How low can the lattice energy of rigid-ion CaZrN₂ be, over all crystal structures?

Ions are modelled as classical hard spheres with central point charges: Ca²⁺ of radius 1 Å, Zr⁴⁺ of radius 0.75 Å and N³⁻ of radius 1.45 Å. Two ions that don't overlap have the energy Z_i Z_j/r, with r in Å, so the unit is e²/(4πε₀ Å), about 14.4 eV. The radii only define a model, which needn't reproduce a real compound. Bound E₀, the infimum of the Ewald energy per formula unit over all periodic arrangements with the composition CaZrN₂, at any density and with any cell.

Bounds are rounded outwards (lower ones down, upper ones up). Gaps come from the printed bounds.

Onsager spreads each charge over its ion's surface. By Newton's theorem no pair energy changes, and the total with the self-energies Z²/(2R) is a nonnegative field energy. So E₀ ≥ −(4/1 + 16/0.75 + 18/1.45)/2 ≈ −(4 + 21.3333 + 12.4138)/2 ≥ −18.88. Shells of like sign may overlap, since that only lowers their repulsion. So the cations' shells can grow by δ if the anions' shrink by δ. The best δ solves 4/(1 + δ)² + 16/(0.75 + δ)² = 18/(1.45 − δ)², and δ = 0.36 gives E₀ ≥ −(4/1.36 + 16/1.11 + 18/1.09)/2 ≈ −(2.9412 + 14.4144 + 16.5138)/2 ≥ −16.94.

The contact distances are Ca–Ca 2, Ca–Zr 1.75, Ca–N 2.45, Zr–Zr 1.5, Zr–N 2.2, N–N 2.9, and the radius ratios are 0.69 and 0.52. Each structure type (or its antitype) below has its free parameters tuned within a range and is shrunk until ions touch. Only the nearest shells are listed.
type | N around Ca | N around Zr | touching, to 0.5% | volume (Å³) | E, at most
α-NaFeO₂ (c/a = 4.91) | 6 at 2.46, 2 at 3.81 | 6 at 2.20, 6 at 3.95 | Ca–N, Zr–N | 50.1 | −14.454
γ-LiFeO₂ (c/a = 1.9) | 6 at 2.46, 8 at 4.11 | 2 at 2.20, 4 at 2.46 | Ca–N, Zr–N | 56.0 | −13.729
chalcopyrite (c/a = 2.05) | 4 at 2.45, 4 at 4.22 | 4 at 2.20, 4 at 4.35 | Ca–N, Zr–N | 76.7 | −13.520
The first is R-3m (hexagonal axes) with a = 3.282 and c/a = 4.914, Ca at (0, 0, 0), Zr at (0, 0, 1/2), N at (0, 0, 0.236).
The α-NaFeO₂ type lies 2.486 above the better smearing bound. No shells overlap in it, so all of that is field energy.

More generally, replace each pair energy by a smooth h_ij(r) that is no larger beyond contact. If the matrix of Fourier transforms ĥ_ij(k) is positive semidefinite, the sum of h over all pairs and self-pairs is a sum of squares over k, so E₀ ≥ −[h_CaCa(0) + h_ZrZr(0) + 2h_NN(0)]/2. A semidefinite program takes h_ij as a Gaussian-smoothed pair energy plus a polynomial in r² times a Gaussian, and interval arithmetic verifies it. Its dual is the relaxed optimum, a set of neighbour shells (uncertified, and counted only above 0.02 neighbours) that no crystal need have. Gaps are relative to the best lattice energy found.
method | N touching Ca | N touching Zr | h_CaCa(0), h_ZrZr(0), h_NN(0) | lower bound | gap | seconds (per Gaussian width)
ionic radii | – | – | 4.000, 21.333, 6.207 | −18.88 | 31% | –
shifted radii | – | – | 2.941, 14.414, 8.257 | −16.94 | 17% | –
degree 3 | 4.34 | 10.1 | 2.7543, 12.8875, 7.5423 | −15.364 | 6.3% | 0.4
degree 7 | 4.08 | 9.33 | 2.500, 11.969, 7.875 | −15.110 | 4.5% | 0.8
degree 15 | 4.03 | 9.2 | 2.454, 11.714, 7.989 | −15.073 | 4.3% | 1.3
degree 23 | 4.02 | 9.19 | 2.4537, 11.7137, 7.9874 | −15.072 | 4.3% | 3.0
So −15.072 ≤ E₀ ≤ −14.454.

nearest shells | relaxed optimum | α-NaFeO₂ type
Ca around Ca | 0.27 at 3.51, 5.91 at 6.24 | 6 at 3.28, 12 at 5.68–5.70
Zr around Ca | 4.54 at 3.22, 5.23 at 4.66 | 6 at 3.29, 6 at 4.65
N around Ca | 4.02 at 2.45, 4 at 4.27 | 6 at 2.46, 2 at 3.81
Zr around Zr | 9.21 at 2.94, 11.3 at 4.38 | 6 at 3.28, 12 at 5.68–5.70
N around Zr | 9.19 at 2.20, 9.77 at 3.95 | 6 at 2.20, 6 at 3.95
N around N | 10.7 at 2.90, 15.4 at 4.36 | 3 at 2.93, 6 at 3.28
Without the hard cores between like charges, the bound falls to −15.109, and the optimum has N–N pairs at 2.84.